H in a harmonic well, m = 2: bounding the mean square of z from both sides by a moment bootstrap

An electron moves at distance r from a charge 1 fixed at the origin, and at distance ρ from the z axis. A harmonic trap centred on the origin has frequency 0.02 along z and 0 across. E is the lowest level with angular momentum 2 about the z axis. In atomic units
  H = −∇²/2 + V, with V = z²/5000 − 1/r.
Take it as known from a trial state that E ≤ −0.0525373. The trial state's other means are not bounds, however. The task is to bound the mean square of z in the exact state, without a basis set.

The configurations are 0 ≤ ρ ≤ r, and V = −1/r + r²/5000 − ρ²/5000. The lowest state is unique and has no nodes beyond those that its symmetry forces, so it is χ times a function of r and ρ, where χ = (x + iy)². As ∇²χ = 0, ∇²(χf) = χΔf, where Δf = ∇²f + 2∇χ·∇f/χ. Then
  |∇r|² = 1, |∇ρ|² = 1, ∇r·∇ρ = ρ/r, Δr = 6/r, Δρ = 5/ρ.
The quantity to bound is the mean of O = r² − ρ². In the trial state, which comes from a large variational calculation, this mean is about 13.18 (computed).

Let ψ be the lowest state, ⟨X⟩ the mean of X with weight |ψ|², and g = ∇ ln(ψ/χ). For any function f, ⟨f(H − E)⟩ = 0, which after integrating by parts reads
  ⟨f|g|²/2 + f(V − E) − Δf/4⟩ = 0.
For any vector field Y, integrating by parts gives
  ⟨Y·g + div Y/2⟩ = 0,
where div includes the weight |χ|², so that div(h∇v) = ∇h·∇v + hΔv. Here Y and ∇f must stay bounded near the charges, have no jumps, and grow at most like a power, so that no boundary term is left. The bootstrap keeps a few of these identities, forgets that they come from a wave function, and allows any probability distribution of the configuration and of g that satisfies them. The bound is the most extreme mean of any allowed distribution. An identity that this distribution already satisfies can't improve it alone. One that it violates may not either, if other distributions tie with it. To prove a bound, add the identities with multipliers, so that f and Y become sums, and κ multiplies the virial theorem, ⟨|g|²/2 − V′/2⟩ = 0, where V′ is the derivative of V with respect to a dilation, which multiplies each term by its degree in length. Completing the square in g gives
  ⟨f(V − E) − κV′/2 − Δf/4 + div Y/2 − |Y|²/(2(f + κ))⟩ ≤ 0, provided that f ≥ 0 and f + κ ≥ 0.
As f ≥ 0, this stays true with E raised to −0.0525373. Call the function in these brackets U. Then if O + U ≥ C everywhere, ⟨O⟩ ≥ C, and if O − U ≤ C everywhere, ⟨O⟩ ≤ C. “Proved” means that this was verified rigorously for all configurations by Bernstein subdivision. Proved bounds are rounded outwards. Limits are for ε → 0⁺, and a vanishing probability can still add to a mean that is large there. The distributions are rounded, so they meet even the kept identities only to within about 3% of their terms.

Each round scans a list of 17 simple identities for single additions, taking each f with its matching Y. It also looks for groups, by adding all the identities up to some degree and, if they gain, dropping the least useful in turn. It sets aside additions that gain too little, are numerically doubtful, or would bring more than 6 new identities or 14 in all. Of the rest it keeps the one with the largest estimate of ln(old gap/new gap)/(n + 1), even if another has a better bound. Here n is the number of identities added, and the gap is to the trial state's mean of O. Any other additions shown are picked afterwards, and only if their bounds are worse and don't nearly tie. The tests on the distributions also come afterwards, and play no part in the choice.

First the lower bound. Start with (1) and (2):
  (1) f = 1: ⟨|g|²⟩/2 − ⟨1/r⟩ + ⟨r²⟩/5000 − ⟨ρ²⟩/5000 − E = 0.
  (2) Y = ∇r: ⟨∇r·g⟩ + 3⟨1/r⟩ = 0.
These alone give nothing beyond the range of O itself (computed).

Round 1. Some of the candidate identities:
  (3) Y = ρ∇ρ: ⟨ρ∇ρ·g⟩ + 3 = 0.
  (4) f = r: ⟨r|g|²⟩/2 − 3⟨1/r⟩/2 − 1 + ⟨r³⟩/5000 − ⟨rρ²⟩/5000 − E⟨r⟩ = 0.
  (5) The virial theorem, from ⟨[H, G]⟩ = 0 for the generator G of dilations: ⟨|g|²⟩/2 − ⟨1/r⟩/2 − ⟨r²⟩/5000 + ⟨ρ²⟩/5000 = 0.
  (6) Y = r∇r: ⟨r∇r·g⟩ + 7/2 = 0.
  (7) f = ρ²: ⟨ρ²|g|²⟩/2 − 3 − ⟨ρ²/r⟩ + ⟨r²ρ²⟩/5000 − ⟨ρ⁴⟩/5000 − E⟨ρ²⟩ = 0.
  (8) Y = ρ²∇r: ⟨ρ²∇r·g⟩ + 4⟨ρ²/r⟩ = 0.
  (9) f = r³: ⟨r³|g|²⟩/2 − 6⟨r⟩ − ⟨r²⟩ + ⟨r⁵⟩/5000 − ⟨r³ρ²⟩/5000 − E⟨r³⟩ = 0.
  (10) Y = r³∇r: ⟨r³∇r·g⟩ + 9⟨r²⟩/2 = 0.
Adding identities to those kept so far would give (computed):
  (5): no gain (meaning under about 1% of what is left to gain)
  (3), (4) and (6): ⟨O⟩ ≥ 4.5
  (7) and (8): no gain
  (9) and (10): no gain
Keep (3), (4) and (6). Leaving one of them out would give, for example (computed):
  (3) and (4) alone: no gain
  (4) and (6) alone: no gain
With f = 560 + 2r and Y = (200 + 14r)∇r − 14ρ∇ρ, ⟨O⟩ ≥ 4.1 is proved.

Round 2. Some of the candidate identities:
  (11) f = r²: ⟨r²|g|²⟩/2 − 7/2 − ⟨r⟩ + ⟨r⁴⟩/5000 − ⟨r²ρ²⟩/5000 − E⟨r²⟩ = 0.
  (12) Y = r²∇r: ⟨r²∇r·g⟩ + 4⟨r⟩ = 0.
Adding identities to those kept so far would give (computed):
  (7) and (8): no gain
  (11) and (12): ⟨O⟩ ≥ 7.2
  (5): ⟨O⟩ ≥ 5.2
Keep (11) and (12). Leaving one of them out would give, for example (computed):
  (11) alone: ⟨O⟩ ≥ 5.0
With f = 3040 − 350r + 12.4r² and Y = (870 − 80r + 4r²)∇r − 24ρ∇ρ, ⟨O⟩ ≥ 7.1 is proved.
The allowed distribution with the smallest ⟨O⟩ is about this one (computed), which no wave function has:
  probability 0.624 at r = 10.9, ρ = 10.9 (perpendicular to the axis), with g = −0.678∇r + 0.375∇ρ
  probability 0.23 at r = 5.1, ρ = 0 (along the axis), with g = −0.359∇r
  probability 0.14 at r = 17.5, ρ = 17.5 (perpendicular to the axis), with g = −0.975∇r + 0.589∇ρ
  probability 0.006 at r = 14, ρ = 0 (along the axis), with g = −0.936∇r

Round 3. Some of the candidate identities, tested on this distribution with E = −0.0525373:
  (13) Y = rρ∇ρ: ⟨rρ∇ρ·g⟩ + 3⟨r⟩ + ⟨ρ²/r⟩/2 = 0.
    Here the left side is −39.0 + 31.5 + 4.6 ≈ −2.9.
  (5) as above.
    Here the left side is 0.0565 − 0.0554 − 0.0248 + 0.0234 ≈ −0.0003.
  (7) as above.
    Here the left side is 6.60 − 3.00 − 9.25 + 4.39 − 4.39 + 6.15 ≈ 0.50.
  (8) as above.
    Here the left side is −39.0 + 37.0 ≈ −2.0.
Adding identities to those kept so far would give (computed):
  (13): ⟨O⟩ ≥ 11.5
  (5): no gain
  (7) and (8): ⟨O⟩ ≥ 10.7
  (8): ⟨O⟩ ≥ 8.2
Keep (13). With f = 13602 − 245r + 18.51r² and Y = (4420 − 30r + 14r²)∇r + (−22.6ρ − 8rρ)∇ρ, ⟨O⟩ ≥ 11.41 is proved.

Round 4. Adding identities to those kept so far would give (computed):
  (5): ⟨O⟩ ≥ 13.01
  (9) and (10): ⟨O⟩ ≥ 11.50
  (8): no gain
  (7) and (8): ⟨O⟩ ≥ 11.74
Keep (5). With f = 17929.2 + 413.6r + 4.66r², Y = (6467 + 177r + 15.5r²)∇r + (−17.98ρ − 14rρ)∇ρ and κ = 1700, ⟨O⟩ ≥ 13.002 is proved.

Now the upper bound. Start with (1) and (2).
With f = 5010 and Y = 1670∇r, ⟨O⟩ ≤ 15.13 is proved.

Round 1. Adding identities to those kept so far would give (computed):
  (4) and (6): no gain
  (5): ⟨O⟩ ≤ 14.41
  (11) and (12): no gain
  (7) and (8): no gain
Keep (5). With f = 4610, Y = 1470∇r and κ = −400, ⟨O⟩ ≤ 14.45 is proved.

Round 2. Some of the candidate identities:
  (14) f = rρ²: ⟨rρ²|g|²⟩/2 − 3⟨r⟩ − 5⟨ρ²/r⟩/2 − ⟨ρ²⟩ + ⟨r³ρ²⟩/5000 − ⟨rρ⁴⟩/5000 − E⟨rρ²⟩ = 0.
  (15) Y = rρ²∇r: ⟨rρ²∇r·g⟩ + 9⟨ρ²⟩/2 = 0.
Adding identities to those kept so far would give (computed):
  (4) and (6): no gain
  (3), (4), (6), (11), (12) and (13): ⟨O⟩ ≤ 13.52
  (11) and (12): no gain
  (14) and (15): no gain
  (7) and (8): no gain
Keep (3), (4), (6), (11), (12) and (13). Leaving one of them out would give, for example (computed):
  (3), (4), (6), (11) and (12) alone: ⟨O⟩ ≤ 14.33
  (3), (4), (6), (11) and (13) alone: no gain
With f = 23354.5 + 178.2r + 6r², Y = (7941 + 95r + 13r²)∇r + (−15.67ρ − 11.063rρ)∇ρ and κ = 400, ⟨O⟩ ≤ 13.54 is proved.
The allowed distribution with the largest ⟨O⟩ is about this one (computed), which no wave function has:
  probability 0.461 at r = 13.6, ρ = 13.6 (perpendicular to the axis), with g = −0.426∇r + 0.083∇ρ
  probability 0.41 at r = 6.1, ρ = 6.1 (perpendicular to the axis), with g = −0.359∇r + 0.02∇ρ
  probability 0.096 at r = 7.7, ρ = 0.4 (at 3° to the axis), with g = −0.371∇r + 0.0016∇ρ
  probability 0.033 at r = 15.5, ρ = 0.5 (at 2° to the axis), with g = −0.448∇r + 0.0033∇ρ

Round 3. Some of the candidate identities, tested on this distribution with E = −0.0525373:
  (9) as above.
    Here the left side is 89 − 60 − 114 + 50 − 44 + 75 ≈ −4.
  (10) as above.
    Here the left side is −501 + 514 ≈ 13.
  (7) as above.
    Here the left side is 5.89 − 3.00 − 8.77 + 3.27 − 3.27 + 5.28 ≈ −0.60.
  (8) as above.
    Here the left side is −34.4 + 35.1 ≈ 0.7.
  (16) Y = r²ρ∇ρ: ⟨r²ρ∇ρ·g⟩ + 3⟨r²⟩ + ⟨ρ²⟩ = 0.
    Here the left side is −429 + 342 + 101 ≈ 14.
  (17) Y = ρ³∇ρ: ⟨ρ³∇ρ·g⟩ + 4⟨ρ²⟩ = 0.
    Here the left side is −429 + 402 ≈ −27.
  (14) as above.
    Here the left side is 74 − 30 − 22 − 101 + 44 − 44 + 66 ≈ −13.
  (15) as above.
    Here the left side is −429 + 452 ≈ 23.
Adding identities to those kept so far would give (computed):
  (9) and (10): no gain
  (7) and (8): ⟨O⟩ ≤ 13.46
  (7), (8), (9), (16) and (17): ⟨O⟩ ≤ 13.33
  (14) and (15): no gain
  (8): no gain
Keep (7), (8), (9), (16) and (17). Leaving one of them out would give, for example (computed):
  (7), (8), (9) and (16) alone: ⟨O⟩ ≤ 13.46
With f = 53210.8 + 598r + 17r² − 11ρ², Y = (18294.4 + 368.4r + 34r² − 12ρ²)∇r + (−139.38ρ − 20.066rρ + 0.08r²ρ − 0.08ρ³)∇ρ and κ = 1550, ⟨O⟩ ≤ 13.34 is proved.

Together, 13.002 ≤ ⟨O⟩ ≤ 13.34.